The lowest π level of NHe⁸⁺ at R = 0.46, by local energies

In atomic units and in the 3D continuum, one electron has h = −∇²/2 − 7/r₁ − 2/r₂, with the two centres fixed 0.46 apart. Bound its lowest energy E with angular momentum 1 about the axis.

Final and intermediate bounds are rounded outwards (lower ones down, upper ones up), with their coefficients and those of P rounded in the safe direction. Gaps come from the printed bounds.

1. The united atom. Giving the centres 7/9 and 2/9 of the kinetic energy makes h an average of two atoms of charge 9, whose lowest level here has n = 2: E ≥ −9²/8 = −10.125.

2. Separation. Put ξ = (r₁ + r₂)/0.46, η = (r₂ − r₁)/0.46, x = (1 − η)/2 and ψ = ρe^(iφ)·(ξ + c)^σ·e^(βη − pξ)P(x), with σ = 4.14/(2p) − 2. Then hψ/ψ + 2p²/0.46² = (GP/P − f)/(2r₁r₂), where y = 1/(ξ + c),
f = σ[2pc + σ + 3 − 2(p(c² − 1) + c(σ + 1))y + (σ − 1)(c² − 1)y²] and GP = x(1 − x)(4(p² − β²)P + 4βP′ − P″) + (1 − 2x)((4β − 2.3)P − 2P′).
By Barta's inequality, P > 0 and GP ≥ P·max f prove that h, at angular momentum 1, is at least −2p²/R², with R the distance between the centres. P comes from the power series, and a polynomial is nonnegative on [0, 1] if its coefficients' running sums are. Here ρ and φ are cylindrical coordinates.
At p = 0.989, σ = 4.14/1.978 − 2 ≈ 0.093023, and c = 0.66 gives f ≤ 0.4092 − 0.0303y + 0.0477y² ≤ 0.4092 for 0 < y ≤ 1/1.66.
With β = 0.5, P = 1 − 0.36x + 0.26x² has GP − 0.4092P = 0.0108 + 0.047796x − 0.00137024x² + 0.92174008x³ − 0.75724584x⁴, with running sums 0.0108, 0.058596, 0.05722576, 0.97896584, 0.22172.
So E ≥ −2·0.989²/0.46² = −9.245.
At p = 0.985, σ = 4.14/1.97 − 2 ≈ 0.10152, and c = 0.65 gives f ≤ 0.4449 − 0.0298y + 0.0527y² ≤ 0.4462 for 0 < y ≤ 1/1.65.
With β = 0.5, P = 1 − 0.374x + 0.252x² − 0.008x³ has GP − 0.4462P = 0.0018 + 0.0039788x + 0.001201x² + 0.760613x³ − 0.705834x⁴ + 0.0230472x⁵, with running sums 0.0018, 0.0057788, 0.0069798, 0.7675928, 0.0617588, 0.084806.
So E ≥ −2·0.985²/0.46² ≥ −9.1704.
At p = 0.9813, σ = 4.14/1.9626 − 2 ≈ 0.10945, and c = 0.65 gives f ≤ 0.47994 − 0.03380y + 0.05629y² ≤ 0.48014 for 0 < y ≤ 1/1.65.
With β = 0.5, P = 1 − 0.391x + 0.235x² − 0.026x³ + 0.019x⁴ has GP − 0.48014P = 0.00186 + 0.0008335x − 0.00078497516x² + 0.00250966376x³ + 0.06525786364x⁴ − 0.0122690558x⁵ − 0.05418417644x⁶, with running sums 0.00186, 0.0026935, 0.00190852484, 0.0044181886, 0.06967605224, 0.05740699644, 0.00322282.
So E ≥ −2·0.9813²/0.46² ≥ −9.1017.

3. A trial state. Take ρe^(iφ)·e^(−0.95ξ)Y with Y = 1 + 0.6η + 0.2η². The volume element is (ξ² − η²)dξ dη. So for charges Z₁ and Z₂ and a decay rate w in ξ, ⟨h⟩ = 2⟨w²(ξ² − 1) + (1 − η²)Y′²/Y² − R(Z₁ + Z₂)ξ − R(Z₁ − Z₂)η⟩/(R²⟨ξ² − η²⟩), with separate averages over ξ and η. The prefactor is harmonic, so it only changes the weights. The weight (ξ² − 1)e^(−1.9ξ) on ξ > 1 gives ⟨ξ⟩ = 1231/551 and ⟨ξ²⟩ = 59709/10469. Also
Y² = 1 + 1.2η + 0.76η² + 0.24η³ + 0.04η⁴ and (1 − η²)Y′² = 0.36 + 0.48η − 0.2η² − 0.48η³ − 0.16η⁴.
The weight (1 − η²)Y² has mean 674/875 on |η| < 1, and gives ⟨η⟩ = 76/337, ⟨η²⟩ = 701/3033 and ⟨(1 − η²)Y′²/Y²⟩ = 268/1011. So
⟨h⟩ ≈ 2(0.95²·4.70341 + 0.265084 − 4.14·2.23412 − 2.3·0.225519)/(0.46²(5.70341 − 0.231124)), and ⟨h⟩ ≤ −9.0817.

Result: −9.1017 ≤ E ≤ −9.0817. Relative to the trial state's total binding, 9.0817, the gaps are 11.5% (united atom), 1.8% (P of degree 2), 0.98% (P of degree 3) and 0.22% (P of degree 4). Numerical separation gives −9.0851 (uncertified), 0.0166 above the lower bound and 0.0034 below the upper. At p = 0.9813, the best functions of ξ and η would have max f ≈ 0.475650 and min GP/P ≈ 0.485241 (uncertified), where the proof has 0.48014 for both.
With the centres' own energy 14/0.46, the total lies between 21.3330 and 21.3531, at least 27.458 above the separated limit −49/8.

Second case. One electron has h = −∇²/2 − 7/r₁ − 2/r₂, with the two centres fixed 0.92 apart.

1. The united atom. As in the last case.

2. Separation. Put ξ = (r₁ + r₂)/0.92, η = (r₂ − r₁)/0.92, x = (1 − η)/2 and ψ = ρe^(iφ)·(ξ + c)^σ·e^(βη − pξ)P(x), with σ = 8.28/(2p) − 2. Then hψ/ψ + 2p²/0.92² = (GP/P − f)/(2r₁r₂), where y = 1/(ξ + c),
f = σ[2pc + σ + 3 − 2(p(c² − 1) + c(σ + 1))y + (σ − 1)(c² − 1)y²] and GP = x(1 − x)(4(p² − β²)P + 4βP′ − P″) + (1 − 2x)((4β − 4.6)P − 2P′).
At p = 1.89, σ = 8.28/3.78 − 2 ≈ 0.19048, and c = 0.76 gives f ≤ 1.155 − 0.040y + 0.066y² ≤ 1.155 for 0 < y ≤ 1/1.76.
With β = 1.2, P = 1 − 0.5x + 0.7x² has GP − 1.155P = 0.045 + 0.0059x + 2.8589x² + 3.23408x³ − 5.96988x⁴, with running sums 0.045, 0.0509, 2.9098, 6.14388, 0.174.
So E ≥ −2·1.89²/0.92² ≥ −8.4407.
At p = 1.852, σ = 8.28/3.704 − 2 ≈ 0.23542, and c = 0.745 gives f ≤ 1.4114 − 0.0453y + 0.0801y² ≤ 1.4118 for 0 < y ≤ 1/1.745.
With β = 1.1, P = 1 − 0.806x + 0.634x² − 0.16x³ + 0.136x⁴ has GP − 1.4118P = 0.0002 + 0.0043268x + 0.004732304x² + 0.00693504x³ + 0.979980096x⁴ + 0.289166336x⁵ − 1.207627776x⁶, with running sums 0.0002, 0.0045268, 0.009259104, 0.016194144, 0.99617424, 1.285340576, 0.0777128.
So E ≥ −2·1.852²/0.92² ≥ −8.1047.
At p = 1.8496, σ = 8.28/3.6992 − 2 ≈ 0.23832, and c = 0.7444 gives f ≤ 1.42803 − 0.04629y + 0.08094y² ≤ 1.42810 for 0 < y ≤ 1/1.7444.
With β = 1.2, P = 1 − 0.6141x + 0.479x² − 0.0664x³ + 0.0901x⁴ + 0.0267x⁵ + 0.0274x⁶ has GP − 1.42810P = 0.0001 + 0.00017685x + 0.000001538976x² − 0.000001612416x³ + 0.001994608944x⁴ − 0.00063164984x⁵ + 1.081203347424x⁶ − 0.794533143552x⁷ − 0.217119809536x⁸, with running sums 0.0001, 0.00027685, 0.000278388976, 0.00027677656, 0.002271385504, 0.001639735664, 1.082843083088, 0.288309939536, 0.07119013.
So E ≥ −2·1.8496²/0.92² ≥ −8.0837.

3. A trial state. Take ρe^(iφ)·e^(−1.76ξ)Y with Y = 1 + 1.3η + 1.1η² + 0.5η³. The weight (ξ² − 1)e^(−3.52ξ) on ξ > 1 gives ⟨ξ⟩ = 16219/9944 and ⟨ξ²⟩ ≈ 2.853447. Also
Y² = 1 + 2.6η + 3.89η² + 3.86η³ + 2.51η⁴ + 1.1η⁵ + 0.25η⁶ and (1 − η²)Y′² = 1.69 + 5.72η + 7.05η² + 0.88η³ − 6.49η⁴ − 6.6η⁵ − 2.25η⁶.
The weight (1 − η²)Y² has mean 21053/15750 on |η| < 1, and gives ⟨η⟩ = 9484/21053, ⟨η²⟩ ≈ 0.3294326 and ⟨(1 − η²)Y′²/Y²⟩ = 25584/21053. So
⟨h⟩ ≈ 2(1.76²·1.853447 + 1.215219 − 8.28·1.631034 − 4.6·0.4504821)/(0.92²(2.853447 − 0.3294326)), and ⟨h⟩ ≤ −8.0706.

Result: −8.0837 ≤ E ≤ −8.0706. Relative to the trial state's total binding, 8.0706, the gaps are 25.5% (united atom), 4.6% (P of degree 2), 0.42% (P of degree 4) and 0.16% (P of degree 6). Numerical separation gives −8.0736 (uncertified). At p = 1.8496, the best functions of ξ and η would have max f ≈ 1.423551 and min GP/P ≈ 1.434271 (uncertified), where the proof has 1.42810 for both.
With the centres' own energy 14/0.92, the total lies between 7.1336 and 7.1468, at least 13.2586 above the separated limit −49/8.